Sums of squares for the antiferromagnetic Ising chain in a tilted field

Each site n ∈ ℤ has a spin ½, with Pauli matrices Xₙ, Yₙ, Zₙ, and

H = Σₙ [XₙXₙ₊₁ − Zₙ − Xₙ].

Bound the ground-state energy per site, e, by writing H as a constant plus squares.

Bounds are rounded outwards (lower ones down, upper ones up), but values after ≈ are rounded to the nearest. Gaps come from the printed numbers, unless stated otherwise.

Term by term, e ≥ −3. Anticommuting terms do better: (X₁X₂ − Z₁)² = 2, which leaves −X₁, so e ≥ −√2 − 1 ≥ −2.415.

A square A†A has a nonnegative mean, and a Pauli string's lies in [−1, 1]. Write ≃ for equality once summed over translates.
A = 3 − 7X₁ − 5iY₁ − 5X₂ has A†A = 108 − 42X₁ − 70Z₁ − 30X₂ + 70X₁X₂ ≃ 108 − 72X₁ − 70Z₁ + 70X₁X₂.
The summand of H is then ≃ (1/72) A†A − 3/2 − (1/36) Z₁ + (1/36) X₁X₂, so e ≥ −3/2 − 1/36 − 1/36 = −14/9 ≈ −1.5556.

A better choice:
B = 4 − 5X₁ + 12X₁X₂ + 12iX₁Y₂ + 6X₁Z₂X₃ has B†B = 365 − 40X₁ − 120X₂ − 288Z₂ + 96X₁X₂ + 144X₂X₃ − 60Z₂X₃ + 48X₁Z₂X₃ ≃ 365 − 160X₁ − 288Z₁ + 240X₁X₂ − 60Z₁X₂ + 48X₁Z₂X₃.
C = 9 − 3X₁ − 5X₂ + 12X₁X₂ + 8iY₁X₂ − 3X₁Z₂X₃ has C†C = 332 − 174X₁ − 192Z₁ − 162X₂ + 246X₁X₂ + 48Z₁X₂ + 18Z₂X₃ − 54X₁Z₂X₃ ≃ 332 − 336X₁ − 192Z₁ + 246X₁X₂ + 66Z₁X₂ − 54X₁Z₂X₃.
The summand of H is then ≃ 0.00218 B†B + 0.00194 C†C − 1.43978 + 0.00064 X₁ + 0.00032 Z₁ − 0.00044 X₁X₂ + 0.00276 Z₁X₂ + 0.00012 X₁Z₂X₃, so e ≥ −1.44406, after subtracting the sizes of the leftover strings.

Matrix-product states of bond dimension χ give e ≤ −1.3601 (χ = 2) and −1.3607 (χ = 4 to 32). From its unrounded means, the best has ⟨B†B⟩ = 9.88 and ⟨C†C⟩ = 28.95. With their weights these contribute 0.0215 + 0.0562 = 0.0777 to its excess of about 0.0834 over −1.44406, and the leftover strings the rest. The best product state found has −1.3090, which puts the correlation energy at about 0.0517. Gaps to −1.3607 below are fractions of that.

A semidefinite program finds the best squares built from all strings, of limited length, in a window of sites, with leftover terms of H bounded by their size:

most factors | most sites spanned | window | strings | e ≥ | gap | time
1 | 1 | 4 | 13 | −1.454 | 180% | 0.02 s
1 | 1 | 12 | 37 | −1.436 | 146% | 0.04 s
2 | 2 | 4 | 40 | −1.384 | 45% | 0.04 s
2 | 2 | 10 | 112 | −1.3652 | 8.7% | 0.5 s
2 | 3 | 6 | 100 | −1.3687 | 15% | 0.3 s
3 | 3 | 4 | 112 | −1.384 | 45% | 0.2 s
3 | 3 | 6 | 208 | −1.3687 | 15% | 2 s
2 | 3 | 10 | 184 | −1.3630 | 4.4% | 3 s

So −1.3630 ≤ e ≤ −1.3607. The lower bound comes from the row (2, 3, 10), by a separate certificate that is not printed. The row (2, 2, 10) falls from −1.3652 to −1.3681 when the squares may not use Yₙ anywhere, −1.3680 without Xₙ, −1.3656 without XₙXₙ₊₁, −1.3655 without YₙXₙ₊₁, −1.3655 without XₙYₙ₊₁, −1.3655 without ZₙXₙ₊₁ and −1.3654 without Zₙ. Dropping the identity alone widens its unrounded gap by under 2%. Other strings, which it uses no more than these, were not tested.

uncertified mean | best row's optimum | trial state
XₙXₙ₊₁ | −0.418 | −0.396
Zₙ | 0.753 | 0.767
Xₙ | 0.191 | 0.198
ZₙXₙ₊₁ | 0.281 | 0.284
XₙZₙ₊₁Xₙ₊₂ | 0.219 | 0.197